Anticommutation bounds for the Kitaev model on a ring of 11 with one edge capped

With Pauli matrices X, Y, Z on 12 sites, H is the sum of
2XᵢXⱼ on i–j = 1–12, 2–3, 4–5, 8–9, 10–11
2YᵢYⱼ on i–j = 1–11, 2–12, 3–4, 6–7
ZᵢZⱼ on i–j = 1–2, 5–6, 7–8, 9–10
Bound its lowest eigenvalue E₀.

Bounds are rounded outwards (lower ones down, upper ones up). Percentages come from the printed bounds.

The 13 terms alone give E₀ ≥ −9×2 − 4×1 = −22. If strings P anticommute in pairs, (Σ cP)² = Σ c². Split H into such groups, and add up their minima:
  2X₁X₁₂ + 2Y₁Y₁₁ ≥ −√8
  2X₂X₃ + 2Y₂Y₁₂ + Z₁Z₂ ≥ −3
  2X₄X₅ + 2Y₃Y₄ ≥ −√8
  2X₈X₉ + Z₇Z₈ ≥ −√5
  2X₁₀X₁₁ + Z₉Z₁₀ ≥ −√5
  2Y₆Y₇ + Z₅Z₆ ≥ −√5
So E₀ ≥ −2×√8 − 3 − 3×√5 ≥ −15.366.

Halving some terms between two groups does better:
  2X₁X₁₂ + 2Y₁Y₁₁ + 0.5Z₁Z₂ ≥ −√8.25
  2X₂X₃ + 2Y₂Y₁₂ + 0.5Z₁Z₂ ≥ −√8.25
  2X₄X₅ + 2Y₃Y₄ ≥ −√8
  2X₈X₉ + Z₇Z₈ ≥ −√5
  2X₁₀X₁₁ + Z₉Z₁₀ ≥ −√5
  2Y₆Y₇ + Z₅Z₆ ≥ −√5
So E₀ ≥ −2×√8.25 − √8 − 3×√5 ≥ −15.282.

From above, take a stabilizer state with X₁X₁₂ = X₂X₃ = X₄X₅ = X₈X₉ = X₁₀X₁₁ = Y₆Y₇ = −1. The other 7 terms average 0, as each anticommutes with one of these (Y₁Y₁₁ with X₁X₁₂, Y₂Y₁₂ with X₁X₁₂, Y₃Y₄ with X₂X₃, Z₁Z₂ with X₁X₁₂, Z₅Z₆ with X₄X₅, Z₇Z₈ with X₈X₉, Z₉Z₁₀ with X₈X₉). So E₀ ≤ −6×2 = −12.

A Lanczos vector on 4096 states certifies E₀ ≤ −14.08386. Relative to that upper bound, the groups are 8.5% off and the stabilizer state 15%. A moment bound minimizes ⟨H⟩ requiring only ⟨O†O⟩ ≥ 0, for O in the span of 1 and:
  the 36 single Paulis (13 moments after symmetry): no gain over −22
  the 13 terms, knowing only which anticommute (Lovász): E₀ ≥ −15.116, 7.3% off
  the terms, with their true products (75 moments): E₀ ≥ −15.116, 7.3% off
  + all strings on a site or bond (96 moments): E₀ ≥ −15.116, 7.3% off
  + products of touching terms (166 moments, 0.1 s): E₀ ≥ −14.130, 0.33% off
  + products of any two terms (546 moments, 0.3 s): E₀ ≥ −14.08391, <0.001% off

Uncertified means of each type of term:
term | Lovász | last relaxation | a ground state
XX | −0.791 | −0.791 | −0.791
YY | −0.653 | −0.625 | −0.625
ZZ | −0.495 | −0.293 | −0.293